Freezing one spin at a time: a lower bound for a C₁₂H₁₂ dication with one hexagon in the Hubbard model

The neutral parent is C₁₂H₁₂, with the SMILES C=CC(=C)C=Cc1ccccc1. Its 12 carbons, numbered in that order, have one π orbital each, and the 12 bonds are 1–2–3–4, 5–6–…–12, 3–5 and 7–12. The Hamiltonian is H = −Σ tᵢⱼhᵢⱼ + U Σ nᵢ↑nᵢ↓, where hᵢⱼ = Σσ (c†ᵢσ cⱼσ + h.c.) hops along a bond. The hopping tᵢⱼ is 1.1 on 1–2, 3–4 and 5–6, 0.9 on 2–3, 3–5 and 6–7, and 1 on the other bonds, with U = 2.

We bound E₀, the lowest energy of this finite lattice model with 10 π electrons, from below using only 12×12 matrices.

Bounds are rounded outwards (lower ones down, upper ones up), unless marked “about”. Gaps and percentages come from the printed numbers.

The Hückel levels are ±2.146, ±1.878, ±1.347, ±1, ±0.903 and ±0.543, so 10 free electrons close a shell below a gap of 0.360. Minimizing the one-body part and the interaction separately gives about −14.55. From above, the best determinant found, which breaks spin symmetry with |n↑ − n↓| up to 0.38, gives −10.321 and a Lanczos vector of spin 0 over 627,264 determinants gives E₀ ≤ −11.054, a correlation energy of 0.733.

Every multiplet has a state with five electrons of each spin. Write H = H↑ + H↓, where H↑ has the up spins' one-body terms and half of the interaction. The down electrons don't move in H↑ (a Falicov–Kimball model), so its minimum is found by freezing them on five atoms, raising those by 1, and filling the lowest five levels. H↓ has the same minimum. There are 792 patterns, in 484 symmetry classes, and all were bounded in interval arithmetic in 0.04 s. These are the lowest eight and the highest two. A bond is cut if just one of its ends holds a frozen electron.

frozen on | equivalent patterns | bonds cut | moving electrons there | energy ≥
{1, 3, 4, 6, 8} | 2 | 7 | 1.08 | −5.8621
{1, 3, 4, 6, 10} | 1 | 7 | 1.09 | −5.8566
{4, 5, 6, 8, 12} | 1 | 7 | 1.09 | −5.8540
{4, 5, 6, 8, 10} | 2 | 7 | 1.11 | −5.8520
{1, 4, 6, 8, 12} | 1 | 8 | 1.08 | −5.8421
{1, 4, 6, 8, 10} | 2 | 8 | 1.10 | −5.8402
{1, 3, 4, 6, 9} | 2 | 7 | 1.09 | −5.8398
{1, 4, 5, 6, 8} | 2 | 6 | 1.16 | −5.8237
{3, 7, 8, 9, 12} | 2 | 6 | 1.54 | −5.3460
{2, 3, 8, 9, 10} | 2 | 5 | 1.28 | −5.3205

With {1, 3, 4, 6, 8} frozen, the filled levels are −1.958, −1.423, −1.111, −0.801 and −0.569, and the next is 0.254. Before rounding, the filled levels add up to the table's first energy, so E₀ ≥ 2×(−5.8621) = −11.7242. That closes 81% of the distance from −14.55 to the upper bound and leaves 91% of the correlation energy.

Nothing yet makes the frozen and the moving electrons share one density, as the two spins do at Sᶻ = 0 in any multiplet. Adding Σ wᵢ(nᵢ↑ − nᵢ↓) to H↑ and subtracting it from H↓ leaves H unchanged, and keeps the halves mirror images. A moving electron now pays wᵢ and a frozen one −wᵢ. The table gives mean densities per spin and atom for the pattern above, each rounded on its own, and tuned values of w, with w₁ = 0.

equivalent atoms | frozen | moving | trial state | w
1 | 1 | 0.21 | 0.45 | 0
2 | 0 | 0.64 | 0.47 | 0.07
3 | 1 | 0.27 | 0.41 | 0.06
4 | 1 | 0.06 | 0.32 | −0.09
5 | 0 | 0.62 | 0.36 | 0
6 | 1 | 0.24 | 0.38 | −0.01
7 | 0 | 0.58 | 0.41 | 0.05
8, 12 | 1/2 | 0.39 | 0.44 | 0.02
9, 11 | 0 | 0.56 | 0.46 | 0.04
10 | 0 | 0.48 | 0.40 | 0

lowest patterns now | bonds cut | filled levels' sum ≥ | Σw over the pattern | energy ≥
{1, 2, 4, 9, 11} | 6 | −5.6497 | 0.06 | −5.7097
{1, 2, 4, 7, 9} | 7 | −5.6390 | 0.07 | −5.7090
{1, 3, 4, 6, 9} | 7 | −5.7084 | 0 | −5.7084
{2, 8, 9, 11, 12} | 6 | −5.5176 | 0.19 | −5.7076
{5, 7, 8, 10, 11} | 7 | −5.5976 | 0.11 | −5.7076
{2, 7, 8, 10, 11} | 7 | −5.5273 | 0.18 | −5.7073

So E₀ ≥ 2×(−5.7097) = −11.4194, and the gap shrinks by 45%, to 50% of the correlation energy. For other U and electron numbers N the same steps give:

U | N | a lowest pattern at w = 0 | bonds cut | E₀ ≥ | with tuned w | E₀ ≤ (determinant)
−4 | 10 | {2, 5, 7, 9, 11} | 11 | −27.523 | −27.331 | −25.159
0.5 | 10 | {1, 4, 5, 6, 10} | 6 | −13.713 | −13.562 | −13.475
4 | 10 | {4, 5, 6, 8, 12} | 7 | −10.018 | −9.697 | −7.189
8 | 10 | {1, 2, 4, 5, 9} | 6 | −8.473 | −8.000 | −4.989
16 | 10 | {1, 2, 4, 5, 9} | 6 | −7.364 | −7.049 | −4.195
2 | 8 | {1, 4, 5, 6} | 4 | −11.602 | −11.191 | −10.191
2 | 12 | {2, 4, 5, 7, 9, 11} | 12 | −10.946 | −10.946 | −9.637